Resonant atoms and molecules on the body-centred cubic lattice at filling 2

Each site of the infinite body-centred cubic lattice holds any number of atoms a and molecules b, with n = n_a + 2n_b. A site has 8 neighbours.
H = −Σ_⟨ij⟩ K_ij + Σ u_i, with K_ij = a_i†a_j + ½b_i†b_j + h.c. and u = 100n(n − 1) + 200n_b − 25(b†a² + h.c.).
Bound e, the lowest energy per site at mean density ⟨n⟩ = 2.

Bounds and percentage ranges are rounded outwards (lower ends down, upper ends up), and the tail's coefficients down. Gaps and other percentages come from the printed numbers.

Anderson's bound writes H as a sum of overlapping cluster Hamiltonians h, each at least its lowest level. A chemical potential handles the density: replacing u by v = u − 210n shifts e by −420. Each h conserves N = Σ n, so small N can be diagonalized (levels at or near the minimum are rounded down, to certified floors). For the tail of large N, h is bounded by a sum of one-site floors, since ±K_ij ≤ n_i + n_j, and b†a² + h.c. ≤ 4n_b + ¼n_a(n_a − 1) gives u ≥ −(375/4)n + (375/4)n².
A bond has h = −K₁₂ + (1/8)(v₁ + v₂). For N = 0…4 the lowest levels are 0, −27.25, −52.661, −56.513, −56.9712. For whole n the floor is 11.718n² − 38.969n ≥ 20n − 71.445 on each end, so h ≥ 20N − 142.89, which is at least −42.89 from N = 5 on. So e ≥ 420 + 4 × (−56.9712) ≥ 192.115.

Trial states bound e from above. The best Gutzwiller product of one-site states that was found has P(n = 2) > 0.999 with |⟨a⟩| < 0.01 and |⟨b⟩| = 0. From its unrounded amplitudes, on-site energy 193.934 and hopping −0.000001 give e ≤ 193.934. Products of clusters of 2 sites, holding 1/8 of the bonds, give 193.906. Those of 3 sites, holding 1/6 of the bonds, give 193.896. A pair gas starts from n = 2 everywhere, each site in its lowest state, with energy 193.934. Exciting a bond to the normalized first-order correction to its two sites costs Δ = 196.4, with matrix element τ = 3.367. Let ψ be the square root of a distribution that excites disjoint bonds with weight y² each, y = 0.017. As ψ ≥ 0 and no off-diagonal element of H is positive, other hops can be dropped, and a bond that is excited with probability w adds at most w(Δ − 2τ/y). The monomer–dimer recursion gives w ≥ 0.0002877. With 4 bonds per site that adds at most −0.229, so e ≤ 193.705.

In the table, a cluster's bonds first have equal weights within a class, each with its share of its ends. Then each u, n and bond gets its own weight. The chemical potential is optimized for every entry. Sectors up to the listed N are certified one by one, on symmetric states, which hold the lowest level by Perron–Frobenius. Gaps from the reweighted bounds to 193.705 are relative to T = 0.456, the size of the retained hopping energy in the pair gas.
clusters | sites | N ≤ | states in the largest sector | e ≥ (equal) | e ≥ (reweighted) | gap | seconds
bonds | 2 | 18 | 195 | 192.115 | 192.115 | 349% | 0.2
pairs of adjacent bonds | 3 | 9 | 228 | 192.700 | 192.916 | 173% | 0.3
4-rings | 4, 4 | 12 | 977 | 192.999 | 192.999 | 155% | 0.6

For the 4-rings, leaving the weights of n, of u or of the bonds unoptimized gives 192.999, 192.999 or 192.999. With all weights free, also making equivalent sites agree on every P(n) up to n = 5 adds nothing visible. Thus 192.999 ≤ e ≤ 193.705, and the Gutzwiller bound is too high by 50% to 206% of T.

With the hopping scaled by s, using reweighted 4-rings:
s | e ≥ | Gutzwiller e ≤
1/4 | 193.876 | 193.934
1/2 | 193.702 | 193.934
3/4 | 193.411 | 193.934
5/4 | 192.465 | 193.934
3/2 | 191.805 | 193.934
2 | 190.091 | 193.935
As e is concave in s, the true hopping energy at s = 1 is at least (190.091 − 193.705)/1 = −3.614 and at most (193.705 − 193.876)/0.75 = −0.228.